The saturation field of the spin-(½, ½, 1) Heisenberg bond-alternating diamond chain

Each cell n ∈ ℤ has spins aₙ, bₙ and cₙ of lengths ½, ½ and 1 (ħ = 1), and

H = H₀ − h Sᶻ_total, with H₀ = Σₙ [−aₙ·bₙ − aₙ·cₙ + 0.5 (bₙ·aₙ₊₁ + cₙ·aₙ₊₁) + 1.5 bₙ·cₙ].

Bracket h_sat, the least h at which the polarized state is a ground state.

Upper bounds are rounded up, after adding a tiny safety margin.

The polarized state has ⟨H₀⟩ = −1/4 − 1/2 + 0.5 × 1/4 + 0.5 × 1/2 + 1.5 × 1/2 = 0.375 per cell. A magnon (one spin lowered by a step) of momentum k costs an eigenvalue of h + T, where the Hermitian matrix T has

T_aa = 0.75, T_bb = −1.25, T_cc = −0.5, T_ab = −0.5 + 0.25 e^(−ik), T_ac = √2 (−0.5 + 0.25 e^(−ik)), T_bc = 0.75√2.

With u = cos k, det(h + T) = (h − 2)(h² + h + 0.75u − 0.75). The largest root in h is the same at every k (a flat band). Below it a magnon lowers the energy, so h_sat ≥ h₁ = 2.

For each spin let ν = s − Sᶻ and β = S⁺/√(2s). Then, summing the quadratic form over sites, H = const + β†(h + T)β + V, with

V = Σₙ [−ν(aₙ)ν(bₙ) − ν(aₙ)ν(cₙ) + 0.5 [ν(bₙ)ν(aₙ₊₁) + ν(cₙ)ν(aₙ₊₁)] + 1.5 ν(bₙ)ν(cₙ) + (h − 0.5) ν(cₙ)(ν(cₙ) − 1)/2].

Magnons attract through ν(aₙ)ν(bₙ) and ν(aₙ)ν(cₙ), so h₁ might not suffice.

From above, H is the sum of the translates of

K = −a₁·b₁ − a₁·c₁ + (1/2) (b₁·a₂ + c₁·a₂) + (3/2) b₁·c₁ − h[(1/2) (aᶻ₁ + aᶻ₂) + bᶻ₁ + cᶻ₁],

whose polarized state lies below all its states with 1, 2, 3 and 4 magnons beyond h ≈ 2.00000, 1.541, 1.061 and 0.667 respectively (no larger number needs more than the highest of these), so h_sat ≤ 2.00001.

So 2 ≤ h_sat ≤ 2.00001, which is within 0.00001 of h₁.

With coupling g on bₙ·cₙ, the cluster a₁…c₂ confirms each h₁ as h_sat to 0.00001:

g | h₁ | reached at
0.375 | (−1 + √7)/2 ≈ 0.8229 | k = π
0.75 | 0.875 | every k
2.25 | 3.125 | every k
3 | 4.25 | every k
4.5 | 6.5 | every k